Casimir inequalities for a spin-(1, ½, 1) Heisenberg strip with three sites, two squares and eight pentagons per cell

Each cell n ∈ ℤ has spins aₙ, bₙ and cₙ of lengths 1, ½ and 1 (ħ = 1), and

H = Σₙ [2 (aₙ·bₙ + bₙ·cₙ₊₁ + bₙ·bₙ₊₁ + cₙ·aₙ₊₁) + aₙ·cₙ + cₙ·aₙ₊₂].

Bound the ground-state energy per cell, e, in exact rationals by adding angular momenta.

Bounds and percentage ranges are rounded outwards (lower ends down, upper ends up), but a fraction's decimal after ≈ is rounded to the nearest. The gap and percentages come from the printed bounds.

Averaged over n, let x = ⟨aₙ·bₙ + bₙ·cₙ₊₁⟩/2, y = ⟨aₙ·cₙ⟩, z = ⟨bₙ·bₙ₊₁⟩, u = ⟨cₙ·aₙ₊₁⟩ and v = ⟨cₙ·aₙ₊₂⟩, so that e = 4x + y + 2z + 2u + v. A block here is two groups of spins, with one coupling inside each and one between them. The pairs in a group of total length A add up to [A(A + 1) − Σs(s + 1)]/2, and groups of lengths A ≥ B have a scalar product in [−B(A + 1), AB]. A block's lowest level, averaged over its images under the lattice's symmetries, is a linear inequality on the means, and a linear program combines these.

Single bonds give x ≥ −1, y ≥ −2, z ≥ −3/4, u ≥ −2 and v ≥ −2, so e ≥ −4 − 2 − 3/2 − 4 − 2 = −27/2 = −13.5.

Blocks of three spins:
- b₁·(a₁ + c₂) ≥ −½×(2 + 1), so x ≥ −3/4 (the last optimum had −1).
- b₂·(b₁ + a₂) ≥ −½×(3/2 + 1), so x + z ≥ −5/4 (was −7/4).
- c₁·(a₁ + a₂) ≥ −1×(2 + 1), so y + u ≥ −3 (was −4).
- c₁·(a₂ + a₃) ≥ −1×(2 + 1), so u + v ≥ −3 (was −4).
Then e = 2x + 2(x + z) + (y + u) + (u + v) ≥ −3/2 − 5/2 − 3 − 3 = −10. An optimal point is x = −3/4, y = −3/2, z = −1/2, u = −3/2, v = −3/2.

Blocks of four spins:
- a₂·(c₁ + b₂ + c₂) ≥ −1×(5/2 + 1), so x + y + u ≥ −7/2 (was −15/4).
- b₁·(a₁ + b₂ + c₂) ≥ −½×(5/2 + 1), so 2x + z ≥ −7/4 (was −2).
- b₂·(b₁ + a₂ + b₃) ≥ −½×(2 + 1), so x + 2z ≥ −3/2 (was −7/4).
- a₃·(c₁ + c₂ + b₃) ≥ −1×(5/2 + 1), so x + u + v ≥ −7/2 (was −15/4).
Then e = (x + y + u) + (2/3)(2x + z) + (2/3)(x + 2z) + (x + u + v) ≥ −7/2 − 7/6 − 1 − 7/2 = −55/6 ≈ −9.1667. An optimal point is x = −2/3, y = −7/6, z = −5/12, u = −5/3, v = −7/6.

Blocks of five spins:
- b₂·(b₁ + a₂ + b₃ + c₃) ≥ −½×(3 + 1), so x + z ≥ −1 (was −13/12).
Then e = (x + y + u) + 2(x + z) + (x + u + v) ≥ −7/2 − 2 − 7/2 = −9. An optimal point is x = −3/4, y = −1, z = −1/4, u = −7/4, v = −1. Such blocks of six gain nothing in x, y, z, u and v alone.

Bring in the uncoupled p = ⟨bₙ·cₙ + bₙ·aₙ₊₁⟩/2 and q = ⟨bₙ·aₙ₊₂ + cₙ·bₙ₊₁⟩/2, which must cancel in the end:
- With b₁ + a₂ + b₂ of length 0, 1 or 2, (c₁ + c₂)·(b₁ + a₂ + b₂) + 3 (b₁·a₂ + b₁·b₂ + a₂·b₂) is at least 0 − 21/4 = −21/4, −3 − 9/4 = −21/4 or −6 + 15/4 = −9/4, so 4x + y + 3z + u + 5p + q ≥ −21/4.
- a₃·(c₁ + c₂ + b₃ + c₃) ≥ −1×(7/2 + 1), so x + y + u + v ≥ −9/2.
- With a₂ + b₂ of length ½ or 3/2, (c₁ + c₂)·(a₂ + b₂) + 2 a₂·b₂ is at least −3/2 − 2 = −7/2 or −9/2 + 1 = −7/2, so 2x + y + u + p + q ≥ −7/2.
- With b₁ + b₂ and c₁ + a₃ of lengths (0, 0), (0, 1), (0, 2), (1, 0), (1, 1) or (1, 2), −2 (b₁ + b₂)·(c₁ + a₃) + b₁·b₂ + c₁·a₃ is at least −11/4, −7/4, 1/4, −7/4, −11/4 or −11/4, so z + v − 4p − 4q ≥ −11/4.
- With c₁ + a₂ of length 0, 1 or 2, −2 b₁·(c₁ + a₂) + c₁·a₂ is at least 0 − 2 = −2, −1 − 1 = −2 or −2 + 1 = −1, so u − 4p ≥ −2.
Then e = (1/3)(4x + y + 3z + u + 5p + q) + (1/9)(x + y + u + v) + (5/9)(2x + y + u + p + q) + (7/9)(x + z) + (2/3)(x + u + v) + (2/9)(z + v − 4p − 4q) + (1/3)(u − 4p) ≥ −7/4 − 1/2 − 35/18 − 7/9 − 7/3 − 11/18 − 2/3 = −103/12 ≈ −8.5833. An optimal point is x = −2/3, y = −1, z = −1/3, u = −17/12, v = −17/12, p = 7/48, q = 5/48.

Bring in the uncoupled r = ⟨aₙ·aₙ₊₁ + cₙ·cₙ₊₁⟩/2 and t = ⟨bₙ·aₙ₊₃ + cₙ·bₙ₊₂⟩/2, which must cancel in the end:
- With b₁ + c₁ + c₂ and a₂ + b₂ of lengths (½, ½), (½, 3/2), (3/2, ½), (3/2, 3/2), (5/2, ½) or (5/2, 3/2), 9 (a₂ + b₂)·(b₁ + c₁ + c₂) + 3 (b₁·c₁ + b₁·c₂ + c₁·c₂) + 19 a₂·b₂ is at least −127/4, −31/4, −127/4, −103/4, −115/4 or −127/4, so 22x + 9y + 9z + 9u + 21p + 9q + 3r ≥ −127/4.
- With b₁ + b₂ + c₂ of length 0, 1 or 2, −c₁·(b₁ + b₂ + c₂) + b₁·b₂ + b₁·c₂ + b₂·c₂ is at least 0 − 7/4 = −7/4, −1 − 3/4 = −7/4 or −2 + 5/4 = −3/4, so x + z − q − r ≥ −7/4.
- With c₁ + c₂ + b₃ of length ½, 3/2 or 5/2, 5 a₃·(c₁ + c₂ + b₃) + 2 (c₁·c₂ + c₁·b₃ + c₂·b₃) is at least −5 − 4 = −9, −25/2 − 1 = −27/2 or −35/2 + 4 = −27/2, so 5x + 5u + 5v + 2q + 2r + 2t ≥ −27/2.
- With a₁ + b₁ of length ½ or 3/2, −3 a₂·(a₁ + b₁) + 2 a₁·b₁ is at least −3/2 − 2 = −7/2 or −9/2 + 1 = −7/2, so 2x − 3p − 3r ≥ −7/2.
- With b₁ + b₂ of length 0 or 1, −c₁·(b₁ + b₂) + b₁·b₂ is at least 0 − 3/4 = −3/4 or −1 + 1/4 = −3/4, so z − p − q ≥ −3/4.
- With b₂ + b₃ of length 0 or 1, −c₁·(b₂ + b₃) + b₂·b₃ is at least 0 − 3/4 = −3/4 or −1 + 1/4 = −3/4, so z − q − t ≥ −3/4.
Then e = (1/9)(22x + 9y + 9z + 9u + 21p + 9q + 3r) + (25/82)(x + z) + (3/41)(x + z − q − r) + (13/82)(5x + 5u + 5v + 2q + 2r + 2t) + (71/369)(2x − 3p − 3r) + (17/82)(z + v − 4p − 4q) + (4/41)(z − p − q) + (13/41)(z − q − t) + (17/82)(u − 4p) ≥ −127/36 − 25/82 − 21/164 − 351/164 − 497/738 − 187/328 − 3/41 − 39/164 − 17/41 = −2647/328 ≈ −8.0701. An optimal point is x = −83/164, y = −383/328, z = −81/164, u = −109/82, v = −101/82, p = 55/328, q = 29/328, r = 217/328, t = 55/328.

All two-group blocks of up to six among nine consecutive spins (ordered a₁, b₁, c₁, a₂, …), with 17 unknowns, give e ≥ −7.5852 from 15 inequalities, a separate certificate that is not printed. The uncoupled p, q, r and t were picked with hindsight, by trying subsets of the means in this program's certificate.

From above, take products of blocks in which two groups at full length are coupled to their least total spin. The projection theorem gives the moments, and a bond between blocks has their product. Periods of 1, 2 and 3 cells were searched.
- Single spins, repeated every two cells: point a₁, b₁, a₂ up and c₁, b₂, c₂ down. Then x = (2×1/2 − 2×1/2)/4 = 0, y = −1, z = −1/4, u = −1 and v = −1, so e ≤ −9/2 = −4.5.
- Pairs, repeated every two cells: couple b₁ with b₂ to a singlet, so that ⟨b₁·b₂⟩ = −3/4; point a₁, a₂ up and c₁, c₂ down. Then x = 0, y = −1, z = (−3/4 + 0)/2 = −3/8, u = −1 and v = −1, so e ≤ −19/4 = −4.75.
- Up to four spins, repeated every two cells: couple b₁ + a₃ (spin 3/2) with c₂ to total spin ½, pointing up, so that ⟨b₁·c₂⟩ = −5/6, ⟨c₂·a₃⟩ = −5/3, ⟨bᶻ₁⟩ = 5/18, ⟨aᶻ₃⟩ = 5/9 and ⟨cᶻ₂⟩ = −1/3; couple c₁ + b₂ (spin 3/2) with a₂ to total spin ½, pointing down, so that ⟨c₁·a₂⟩ = −5/3, ⟨a₂·b₂⟩ = −5/6, ⟨cᶻ₁⟩ = −5/9, ⟨bᶻ₂⟩ = −5/18 and ⟨aᶻ₂⟩ = 1/3. Then x = (2×25/162 − 2×5/6)/4 = −55/162, y = (−25/81 − 1/9)/2 = −17/81, z = −25/324, u = −5/3 and v = (−25/81 − 1/9)/2 = −17/81, so e ≤ −853/162 ≈ −5.2654.

Numerically, locally translation-invariant density matrices on 8 spins certify e ≥ −6.847 (0.4 s for the best cluster tried), and a matrix-product state of bond dimension 32 certifies e ≤ −6.563 (1 s). The gap between the rational bounds −7.5852 (from all two-group blocks) and −853/162 is 2.32, about 35% of |e| ≈ 6.563. By the numerical bounds, the rational lower bound's own error is 31 to 45% of that gap.

The matrix-product state has x = −0.3990, y = −0.6887, z = −0.2110, u = −1.5138, v = −0.8292, p = 0.0118, q = 0.2054, r = 0.5972 and t = 0.0787 (uncertified). Its excess over −2647/328 is the sum of each inequality's slack times its multiplier:

inequality | slack | multiplier | product
22x + 9y + 9z + 9u + 21p + 9q + 3r ≥ −127/4 | 5.1385 | 1/9 | 0.5709
x + z ≥ −1 | 0.3900 | 25/82 | 0.1189
x + z − q − r ≥ −7/4 | 0.3374 | 3/41 | 0.0247
5x + 5u + 5v + 2q + 2r + 2t ≥ −27/2 | 1.5526 | 13/82 | 0.2461
2x − 3p − 3r ≥ −7/2 | 0.8750 | 71/369 | 0.1684
z + v − 4p − 4q ≥ −11/4 | 0.8410 | 17/82 | 0.1744
z − p − q ≥ −3/4 | 0.3218 | 4/41 | 0.0314
z − q − t ≥ −3/4 | 0.2549 | 13/41 | 0.0808
u − 4p ≥ −2 | 0.4390 | 17/82 | 0.0910

These products, from the rounded means, add up to 1.5066.

With coupling J on the y and v bonds, e = 4x + Jy + 2z + 2u + Jv. Keep to coupled pairs. Other blocks then matter too:
- a₂·(c₁ + b₂) ≥ −1×(3/2 + 1), so x + u ≥ −5/2.
- c₁·(a₁ + a₃) ≥ −1×(2 + 1), so y + v ≥ −3.

J | optimal x, y, z, u, v | e ≥
0 to 2 | −3/4, −1, −1/4, −7/4, −1 | −7 − 2J
2 to 8 | −1/2, −2, −1/2, −1, −1 | −5 − 3J